Charge transfer with five strictly correlated electrons on 10 sites of a diamond lattice

A finite lattice model has five electrons, at most one per site. With coordinates in units of 1/√3, the sites are A (3,3,0), B (4,0,1), C (2,2,1), D (3,1,2), E (1,3,2), F (2,0,3), G (0,2,3), H (4,2,3), J (1,1,4), K (3,3,4). The Coulomb pair energy 100/r is rounded to w = 100, 61, 52, 43, 40, 35 at squared distances r² = 1, 8/3, 11/3, 16/3, 19/3, 8. For 0 ≤ x ≤ 0.7 the mean occupations are ρ = A 0.4, B 0.4, C 0.4, D 0.5, E 0.4, F 0.3 + x, G 0.4, H 0.8, J 0.4, K 1 − x. A plan is a mixture of configurations (lists of occupied sites) with these means, and V(x) is the least mean repulsion of any plan.

The pair energies are
   B   C   D   E   F   G   H   J   K
A 52 100  61  61  40  40  52  35  43
B     61 100  40  61  35  61  40  40
C        100 100  61  61  61  52  52
D             61 100  52 100  61  61
E                 52 100  52  61  61
F                     61  61 100  52
G                         43 100  52
H                             52 100
J                                 61

Lower bounds. For a potential u on the sites, let c be the least of repulsion minus summed u over the 252 configurations. Averaging over a plan gives V(x) ≥ c + Σ u_i ρ_i(x), a line of slope u_F − u_K. Each u below is optimal at the stated x, and a configuration that attains c is in brackets.
1. At x = 0, u = (0, 20, 78, 136, 52, 58, 18, 104, 32, 74) has c = 592 − 320 = 272 (ADEFK) and Σuρ = 322.6 − 16x, so V ≥ 594.6 − 16x.
2. At x = 0.7, u = (0, 22, 76, 142, 46, 104, 16, 108, 60, 60) has c = 640 − 400 = 240 (ADEFH) and Σuρ = 336.6 + 44x, so V ≥ 576.6 + 44x.
3. Lines 1 and 2 cross at x = 0.3, where u = (0, 32, 72, 148, 42, 100, 26, 118, 70, 70) has c = 596 − 378 = 218 (ADEHJ) and Σuρ = 365.2 + 30x, so V ≥ 583.2 + 30x.
4. Lines 1 and 3 cross at x ≈ 0.25, where u = (0, 32, 78, 148, 48, 70, 26, 112, 40, 70) has c = 596 − 348 = 248 (ADEHJ) and Σuρ = 344.2, so V ≥ 592.2.
5. Lines 2 and 3 cross at x ≈ 0.47, where u = (0, 32, 76, 152, 46, 104, 26, 118, 70, 70) has c = 596 − 386 = 210 (ADEHJ) and Σuρ = 371.6 + 34x, so V ≥ 581.6 + 34x.
6. Lines 1 and 4 cross at x = 0.15, where u = (0, 24, 78, 140, 48, 62, 18, 104, 32, 70) has c = 592 − 320 = 272 (ADEFK) and Σuρ = 321.8 − 8x, so V ≥ 593.8 − 8x.

Upper bounds. At both ends, and wherever the highest line changes, a plan attains it:
x = 0: 0.2 ADEJK + 0.2 ADGHK + 0.2 BCHJK + 0.2 BEFHK + 0.1 CDGHK + 0.1 CFGHK costs 0.2·566 + 0.2·604 + 0.2·580 + 0.2·580 + 0.1·682 + 0.1·604 = 594.6.
Lines 1 and 6, x = 0.8/8 = 0.1: 0.2 ADGHK + 0.2 BCHJK + 0.2 CFGHK + 0.1 ADEFK + 0.1 ADEHJ + 0.1 BDEJK + 0.1 BEFHK costs 0.2·604 + 0.2·580 + 0.2·604 + 0.1·592 + 0.1·596 + 0.1·586 + 0.1·580 = 593.
Lines 6 and 4, x = 1.6/8 = 0.2: 0.2 ADEHJ + 0.2 ADFGK + 0.2 BCHJK + 0.2 BEFHK + 0.1 CDGHK + 0.1 CFGHK costs 0.2·596 + 0.2·562 + 0.2·580 + 0.2·580 + 0.1·682 + 0.1·604 = 592.2.
Lines 4 and 3, x = 9/30 = 0.3: 0.2 ADEHJ + 0.2 ADFGK + 0.2 CFGHK + 0.1 BCFHK + 0.1 BCHJK + 0.1 BDEHJ + 0.1 BEFHK costs 0.2·596 + 0.2·562 + 0.2·604 + 0.1·610 + 0.1·580 + 0.1·628 + 0.1·580 = 592.2.
Lines 3 and 5, x = 1.6/4 = 0.4: 0.2 ADEHJ + 0.2 ADFGK + 0.2 BCFHK + 0.2 CFGHK + 0.1 BDEHJ + 0.1 BEFHJ costs 0.2·596 + 0.2·562 + 0.2·610 + 0.2·604 + 0.1·628 + 0.1·580 = 595.2.
Lines 5 and 2, x = 5/10 = 0.5: 0.2 ADEHJ + 0.2 ADFGK + 0.2 BCFHK + 0.1 BCFGH + 0.1 BEFHJ + 0.1 CFGHK + 0.1 DEFHJ costs 0.2·596 + 0.2·562 + 0.2·610 + 0.1·566 + 0.1·580 + 0.1·604 + 0.1·700 = 598.6.
x = 0.7: 0.2 ADEFH + 0.2 ADFGK + 0.2 BCFHJ + 0.1 BCFGH + 0.1 BEFHJ + 0.1 CFGHK + 0.1 DEFHJ costs 0.2·640 + 0.2·562 + 0.2·610 + 0.1·566 + 0.1·580 + 0.1·604 + 0.1·700 = 607.4.
Mixing neighbouring plans attains it in between, so V is exact throughout. Its greatest sag below its end-to-end chord is 7.89, and relative to that the largest gap was 30% with 2 lines, 20% with 3 and 5.1% with 4 or 5.

At a kink two potentials are optimal, so their difference stops a combination of counts n from fluctuating:
x | slope | in every optimal plan
0.1 | −16 → −8 | n(BDF) − n(EK) = 0
0.2 | −8 → 0 | n(ACEK) = 2
0.3 | 0 → 30 | 5n(FJ) + n(H) − n(CE) = 5, and also n(FJ) = 1
0.4 | 30 → 34 | n(CDEF) = 2
0.5 | 34 → 44 | n(ACEF) = 2
For any bias b between 0 and 30, V(x) − bx is least at x = 0.3.